The best order of 7 unequal ions in a linear harmonic trap

7 classical particles move on the x axis: 3 of kind A (charge q = 1, trap energy 2x²), 3 of kind B (charge q = 2, trap energy 1.5x²) and 1 of kind C (charge q = 3, trap energy 0.5x²). A pair at distance r adds qq′/r. Find the order in the ground state, and enclose its energy E₀.

Bounds, including the cost of other orders, are rounded outwards (lower ones down, upper ones up), and the closest rival's energy down and its slack up. Percentages come from the printed bounds.

Clusters first. Write each trap energy as kx²/2. The k total 22, so Lagrange's identity bounds the trap energy below by Σ_pairs kk′r²/44, and each pair can be minimized alone.
pair | number | energy | best r | minimum
AA | 3 | (4/11)r² + 1/r | 1.112 | 1.3489
AB | 9 | (3/11)r² + 2/r | 1.542 | 1.9455
AC | 3 | (1/11)r² + 3/r | 2.546 | 1.7676
BB | 3 | (9/44)r² + 4/r | 2.138 | 2.8059
BC | 3 | (3/44)r² + 6/r | 3.53 | 2.5493
So E₀ ≥ 42.92. The sum of a triple's three such pair energies has the minimum (certified as below) AAA 4.515 (×1), AAB 5.618 (×9), AAC 5.034 (×3), BAB 6.920 (×9), BAC 6.294 (×9), BBB 9.392 (×1), BBC 8.303 (×3). Each pair lies in 5 triples, and dividing the total by 5 gives E₀ ≥ 44.68. The 35 clusters of 4, divided by 10, give 46.72. The 21 clusters of 5, divided by 10, give 48.67.

In a fixed order each pair energy is convex in x′ − x, so it lies above its tangent at trial positions, a constant force qq′/r². The particles then decouple. With G the net force on one from the others, minimizing kx²/2 − Gx gives E ≥ E_trial − Σ (kx − G)²/(2k) for that whole order. Take BBAAABC at −2.03, −1.04, −0.35, 0.14, 0.63, 1.42, 3.27. For each later particle, a row gives the distance, the pair energy and the force on that particle.
B₁ | 0.99, 4.04, 4.081 | 1.68, 1.19, 0.709 | 2.17, 0.922, 0.425 | 2.66, 0.752, 0.283 | 3.45, 1.159, 0.336 | 5.3, 1.132, 0.214
B₂ | 0.69, 2.899, 4.201 | 1.18, 1.695, 1.436 | 1.67, 1.198, 0.717 | 2.46, 1.626, 0.661 | 4.31, 1.392, 0.323
A₃ | 0.49, 2.041, 4.165 | 0.98, 1.02, 1.041 | 1.77, 1.13, 0.638 | 3.62, 0.829, 0.229
A₄ | 0.49, 2.041, 4.165 | 1.28, 1.563, 1.221 | 3.13, 0.958, 0.306
A₅ | 0.79, 2.532, 3.205 | 2.64, 1.136, 0.43
B₆ | 1.85, 3.243, 1.753
particle | G | kx | slack
B₁ | −6.048 | −6.09 | 0.00029
B₂ | −3.257 | −3.12 | 0.0031
A₃ | −1.163 | −1.4 | 0.0070
A₄ | 0.334 | 0.56 | 0.0064
A₅ | 2.571 | 2.52 | 0.00033
B₆ | 4.308 | 4.26 | 0.00038
C₇ | 3.255 | 3.27 | 0.00011
The rows' pair energies sum to 9.195 + 8.81 + 5.02 + 4.562 + 3.668 + 3.243, and the trap adds 17.253. The minimum for BBAAABC is therefore in [51.733, 51.751].

trial for BBAAABC | lower | upper | gap/E₀
equal spacing 0.9 from −2.4, matched to the equilibrium | 10 | 60 | 97%
equilibrium rounded to 0.1 | 50.2 | 51.9 | 3.3%
equilibrium rounded to 0.01 | 51.733 | 51.751 | 0.035%
equilibrium rounded to 0.001 | 51.749582 | 51.749663 | 0.00016%
Measured from the final upper bound, the cluster bounds leave 17%, 14%, 9.7% and 6.0%.

The closest rival, BAAABBC, taken at −1.8, −0.92, −0.41, 0.06, 0.71, 1.63, 3.45, has the unbalanced forces 0.012, 0.159, −0.283, 0.1, 0.061, −0.036, −0.002, so it can't go below its energy less its slack, 52.698 − 0.016 = 52.682. Certifying all 70 orders (up to reflection) at their equilibria, in interval arithmetic, took 0.09 s. The table has the lowest 14 and the highest two.
rank | order | spacings | E, at least
1 | BBAAABC | 0.99, 0.70, 0.48, 0.49, 0.79, 1.84 | 51.749653
2 | BAAABBC | 0.88, 0.50, 0.48, 0.65, 0.92, 1.82 | 52.697
3 | BABAABC | 0.87, 0.61, 0.62, 0.49, 0.79, 1.84 | 53.08
4 | BAABABC | 0.88, 0.50, 0.60, 0.62, 0.79, 1.84 | 53.37
5 | BBAABAC | 0.98, 0.70, 0.48, 0.64, 0.63, 1.77 | 53.83
6 | BBBAAAC | 0.96, 0.83, 0.61, 0.48, 0.53, 1.77 | 54.50
7 | BBABAAC | 0.97, 0.70, 0.61, 0.59, 0.53, 1.77 | 54.64
8 | BABABAC | 0.87, 0.61, 0.62, 0.64, 0.63, 1.77 | 55.27
9 | ABAABBC | 0.63, 0.66, 0.48, 0.65, 0.91, 1.82 | 55.64
10 | BAABBAC | 0.87, 0.49, 0.59, 0.78, 0.62, 1.76 | 55.70
11 | BABBAAC | 0.86, 0.60, 0.76, 0.59, 0.52, 1.77 | 56.21
12 | ABBAABC | 0.61, 0.79, 0.61, 0.49, 0.79, 1.84 | 56.26
13 | ABABABC | 0.62, 0.66, 0.60, 0.61, 0.79, 1.83 | 56.41
14 | AABABBC | 0.53, 0.58, 0.61, 0.65, 0.91, 1.81 | 57.03
69 | AABBCBA | 0.50, 0.54, 0.72, 0.87, 0.82, 0.56 | 74.49
70 | AABCBBA | 0.49, 0.53, 0.81, 0.83, 0.74, 0.57 | 75.39
The first equilibrium's energy is at most 51.749654. So 51.749653 ≤ E₀ ≤ 51.749654, and the ground state is BBAAABC. Any inequivalent order costs at least 0.94 more, about 1.8% of E₀.